Moment hierarchy for a Kitaev–Heisenberg-type model on the square-hexagon-dodecagon lattice, K = (−1, −1, −1), J = 1

Spins 1/2 with Pauli matrices σ = (X, Y, Z) sit on the infinite square-hexagon-dodecagon lattice (4.6.12). Its 2D cell has twelve sites (A1 to A12), and A11(−1,0) is A11 shifted by (−1,0) cells. Each cell's 18 bonds form three symmetry classes:
class 1, K₁ = −1: x-bonds A1–A2, A3–A5, A6–A7; y-bonds A4–A9, A8–A12, A10–A11 (making dimers)
class 2, K₂ = −1: z-bonds A1–A12, A2–A8, A3–A4, A5–A9, A6–A11, A7–A10 (making dimers)
class 3, K₃ = −1: x-bonds A4–A11(−1,0), A8–A9(0,1), A10–A12(1,−1); y-bonds A1–A3, A2–A6, A5–A7 (making dimers)
H = Σ K σᵞᵢσᵞⱼ + J Σ σᵢ·σⱼ counts each bond once, with J = 1. Here γ is the bond's own axis. Bound the ground-state energy per site, e.

Bounds and proved ranges are rounded outwards (lower ends down, upper ends up), and a tiny safety margin can shift even round values. Gaps and percentages come from the printed numbers.

Let k₁, k₂, k₃ be the means of ⟨σᵞσᵞ⟩ over each class and c₁, c₂, c₃ those of ⟨σ·σ⟩ over each class. Then e = −0.5 k₁ − 0.5 k₂ − 0.5 k₃ + 0.5 c₁ + 0.5 c₂ + 0.5 c₃. A symmetry that permutes the bonds' axes permutes X, Y and Z with them, by a rotation that includes time reversal if the permutation is odd. One bond is diagonal in Bell states, with levels −2, 2, 0, 0. Term by term, e ≥ −(3/2) × 2 = −3.0000.

Any state bounds e from above. These repeat a unit along the given cell vectors, perhaps with commuting or disjoint gates on top, so that interval arithmetic can evaluate them on the infinite lattice.
optimized unit | repeated by | e ≤
twelve unentangled spins | (1,0) (0,1) | −1 + 10⁻⁶
twelve spins with 18 commuting gates exp(−iθSᶻSᶻ), one a bond, in local axes | (1,0) (0,1) | −1.3915
two 12-site clusters | (1,0) (1,−2) | −1.4392
one 12-site cluster joined by three 4-site gates | (1,0) (0,1) | −1.4780

The matrix ⟨P†Q⟩ over any list of operators is positive semidefinite in every state. A ground state averaged over symmetries keeps its energy, so entries can be equated under translations and 12 point operations, and many vanish or coincide by spin symmetries and time reversal. Optimizing over the remaining entries, or moments, is a semidefinite program, whose dual certificate is verified in interval arithmetic. The list is centred on A1, with 1 included, and reach is the sum of an operator's sites' distances from the centre, in bonds. For example, with A1, A2, A12, A3 as sites 0 to 3, the matrix's real part includes
P \ Q | X₀ | X₁ | X₂ | iZ₀Y₂ | iZ₀Y₃
X₀ | 1 | k₁ | ⟨X₀X₂⟩ | ⟨X₀X₂⟩ | k₃
X₁ | k₁ | 1 | ⟨X₁X₂⟩ | 0 | 0
X₂ | ⟨X₀X₂⟩ | ⟨X₁X₂⟩ | 1 | −k₂ | 0
iZ₀Y₂ | ⟨X₀X₂⟩ | 0 | −k₂ | 1 | ⟨Y₂Y₃⟩
iZ₀Y₃ | k₃ | 0 | 0 | ⟨Y₂Y₃⟩ | 1

rung | operators added (how many) | moments | e ≥ | relative gap to −1.4780 | seconds
1 | X, Y, Z to reach 1 (12); H's own bond strings to reach 1 (9) | 16 | −1.7321 | 17% | <0.1
2 | X, Y, Z to reach 3 (48); H's own bond strings to reach 3 (27) | 227 | −1.7321 | 17% | <0.1
3 | other Pauli strings on bonds to reach 3 (54) | 396 | −1.6166 | 9.4% | 0.1
4 | products of spins two steps apart to reach 2 (72) | 921 | −1.5979 | 8.1% | 0.4
5 | three-spin products to reach 2 (81) | 1026 | −1.5887 | 7.5% | 0.7
6 | X, Y, Z to reach 4 (75); other Pauli strings on bonds to reach 7 (180); three-spin products to reach 5 (351) | 6791 | −1.5536 | 5.1% | 54
Three-spin products live on connected triples.

Starting from rung 5's −1.5887, each group of operators is either dropped or extended by one shell, and the extensions' gains were used to choose rung 6:
operators | e ≥ if dropped | next reach (how many) | moments | e ≥ if extended
X, Y, Z | −1.6271 | 4 (75) | 1652 | −1.5846
H's own bond strings | −1.5893 | 5 (54) | 1509 | −1.5872
other Pauli strings on bonds | −1.6180 | 5 (108) | 1663 | −1.5757
products of spins two steps apart | −1.6062 | 4 (189) | 2691 | −1.5822
three-spin products | −1.5979 | 3 (243) | 1467 | −1.5744
Dropping X, Y, Z costs most, 0.0384 or 35% of that rung's gap. Of the extensions that were run, that of three-spin products gains most, 0.0143 or 13% of that rung's gap.

Rung 6 raises the −3.0000 found by hand to −1.5536, with a separate certificate that isn't printed. So −1.5536 ≤ e ≤ −1.4780, which is 0.4780 to 0.5536 below the unentangled state's −1. Diagonalizing 12 sites with periods (1,0) (0,1) gives an uncertified −1.5494. Minimizing and maximizing a mean under rung 5 and e ≤ −1.4780 bounds it too.
symmetry-averaged mean | rung 6, uncertified | best trial state | proved range
k₁ | −0.546 | −0.478 | −0.860 to −0.030
k₂ | −0.460 | −0.644 | −0.916 to 0.225
k₃ | −0.413 | −0.245 | not run
c₁ | −1.646 | −1.589 | not run
c₂ | −1.505 | −1.664 | not run
c₃ | −1.373 | −1.071 | −2.365 to −0.279

At other values of J, rung 5 and a state with commuting gates, its repeating unit and angles chosen afresh for each row, give these bounds, beside some of the rung's uncertified means:
J | e ≥ | e ≤ | relative gap | c₁ | c₂ | c₃
0.25 | −0.7071 | −0.6851 | 3.2% | −0.09 | 0.66 | −0.13
0.5 | −0.7501 | −0.7499 | 0.027% | −1.00 | 1.00 | −1.00
0.75 | −1.0235 | −0.9343 | 9.5% | −1.69 | −1.10 | −1.33
1.25 | −2.1721 | −1.9089 | 14% | −1.61 | −1.58 | −1.49
1.5 | −2.7583 | −2.4269 | 14% | −1.61 | −1.59 | −1.49
2 | −3.9336 | −3.4640 | 14% | −1.61 | −1.60 | −1.49